A waveguide of width 2 with three bulges

x | 0 | 4 | 6 | 8 | 12 | 14 | 16 | 19 | 20 | 24 | 25
ceiling | 2 | 3 | 3 | 1 | 2 | 3 | 3 | 2 | 3 | 1 | 2
floor | 0 | 0 | 0 | 0 | 0 | 0 | 0 | 0 | 0 | 0 | 0

Two hard walls run straight between these heights, and level beyond them. Bound the eigenvalues λₙ of −∇² below the continuum.

Bounds are rounded outwards (lower ones down, upper ones up), and all levels with the potential V are rounded down. Gaps and percentages come from the printed numbers.

The continuum's edge is π²/4 = 2.467401. A cross-section of width w costs at least V = π²/w², so the lowest level of −f″ + Vf is a lower bound. Trial states f(x) times the local transverse ground state instead see W = V + (π²(a² + ab + b²)/3 + (a − b)²/4)/w², where a and b are the floor's and ceiling's slopes. So every level of −f″ + Wf is an upper bound (Born–Huang).

x | w | a, b | Ww²
0 to 4 | 2 to 3 | 0, 1/4 | 49π²/48 + 1/64 = 10.09
4 to 6 | 3 | 0, 0 | π² = 9.870
6 to 8 | 3 to 1 | 0, −1 | 4π²/3 + 1/4 = 13.41
8 to 12 | 1 to 2 | 0, 1/4 | 49π²/48 + 1/64 = 10.09
12 to 14 | 2 to 3 | 0, 1/2 | 13π²/12 + 1/16 = 10.75
14 to 16 | 3 | 0, 0 | π² = 9.870
16 to 19 | 3 to 2 | 0, −1/3 | 28π²/27 + 1/36 = 10.26
19 to 20 | 2 to 3 | 0, 1 | 4π²/3 + 1/4 = 13.41
20 to 24 | 3 to 1 | 0, −1/2 | 13π²/12 + 1/16 = 10.75
24 to 25 | 1 to 2 | 0, 1 | 4π²/3 + 1/4 = 13.41

At the energy edge − κ², the solution that decays on the left starts with f′/f = κ. By Sturm, a level lies lower exactly if f has a node or ends with f′/f < −κ. In unit steps, integrate with each step's least V at κ = 1.1, and with its largest W at κ = 0.97. The integration carries unrounded values.

to x | w there | least V | f′/f | largest W | f′/f
1 | 9/4 | 1.950 | 0.877 | 2.523 | 0.994
2 | 5/2 | 1.579 | 0.651 | 1.993 | 0.751
3 | 11/4 | 1.305 | 0.425 | 1.615 | 0.484
4 | 3 | 1.097 | 0.176 | 1.334 | 0.183
5 | 3 | 1.097 | 0.005 | 1.097 | −0.264
6 | 3 | 1.097 | −0.164 | 1.097 | −1.114
7 | 2 | 1.097 | −0.404 | 3.352 | 0.243
8 | 1 | 2.467 | 0.675 | 13.409 | 3.441
9 | 5/4 | 6.317 | 2.222 | 10.091 | 2.928
10 | 3/2 | 4.386 | 1.781 | 6.458 | 2.228
11 | 7/4 | 3.223 | 1.422 | 4.485 | 1.734
12 | 2 | 2.467 | 1.132 | 3.295 | 1.355
13 | 5/2 | 1.579 | 0.703 | 2.689 | 1.107
14 | 3 | 1.097 | 0.306 | 1.721 | 0.632
15 | 3 | 1.097 | 0.103 | 1.097 | 0.073
16 | 3 | 1.097 | −0.061 | 1.097 | −0.397
17 | 8/3 | 1.097 | −0.247 | 1.443 | −0.815
18 | 7/3 | 1.388 | −0.159 | 1.885 | −1.833
19 | 2 | 1.813 | 0.361 | 2.566 | node
20 | 3 | 1.097 | 0.138 | 3.352 | –
21 | 5/2 | 1.097 | −0.028 | 1.721 | –
22 | 2 | 1.579 | 0.270 | 2.689 | –
23 | 3/2 | 2.467 | 0.962 | 4.780 | –
24 | 1 | 4.386 | 1.739 | 10.755 | –
25 | 2 | 2.467 | 1.156 | 13.409 | –

The first ends above −1.1 with no node, so no level is below 1.257. The second has a node, so λ₁ ≤ 1.527. These and finer steps give these levels, where with V only the first is a bound:

step | levels with V | with W
1 | 1.286, 1.314, 1.541, 1.851, 1.905, 2.4149 | 1.517, 1.553, 2.325, 2.346
1/4 | 1.349, 1.370, 1.753, 1.984, 2.048 | 1.431, 1.461, 2.109, 2.166, 2.344
1/32 | 1.368, 1.390, 1.828, 2.026, 2.099 | 1.410, 1.440, 2.036, 2.124, 2.257

Cutting off a lead 1.5 widths down with a Robin wall of coefficient κ leaves a tail that costs at least its threshold minus κ². So λₙ is at least the smaller of that and the cut region's n-th level, which finite elements bound by Lehmann–Goerisch. The same functions, with tails that decay at the rate κ, give upper bounds. Binding is the edge minus the upper bound.

n | κ | lower | upper | binding/edge | gap/binding
1 | 1.033 | 1.39996 | 1.39997 | 43.3% | 0.00094%
2 | 1.018 | 1.42913 | 1.42914 | 42.1% | 0.00096%
3 | 0.7141 | 1.95732 | 1.95735 | 20.7% | 0.0059%
4 | 0.6043 | 2.10211 | 2.10212 | 14.8% | 0.0027%
5 | 0.5237 | 2.19299 | 2.19300 | 11.1% | 0.0036%

Neumann cuts at x = 0 and 25 leave level 6 at or above 2.704, so exactly five levels lie below the edge. Of the binding energies of the first five, in steps of 1/32, V gives 103%, 104%, 125%, 121% and 134%, and W gives 99%, 99%, 85%, 94% and 77%.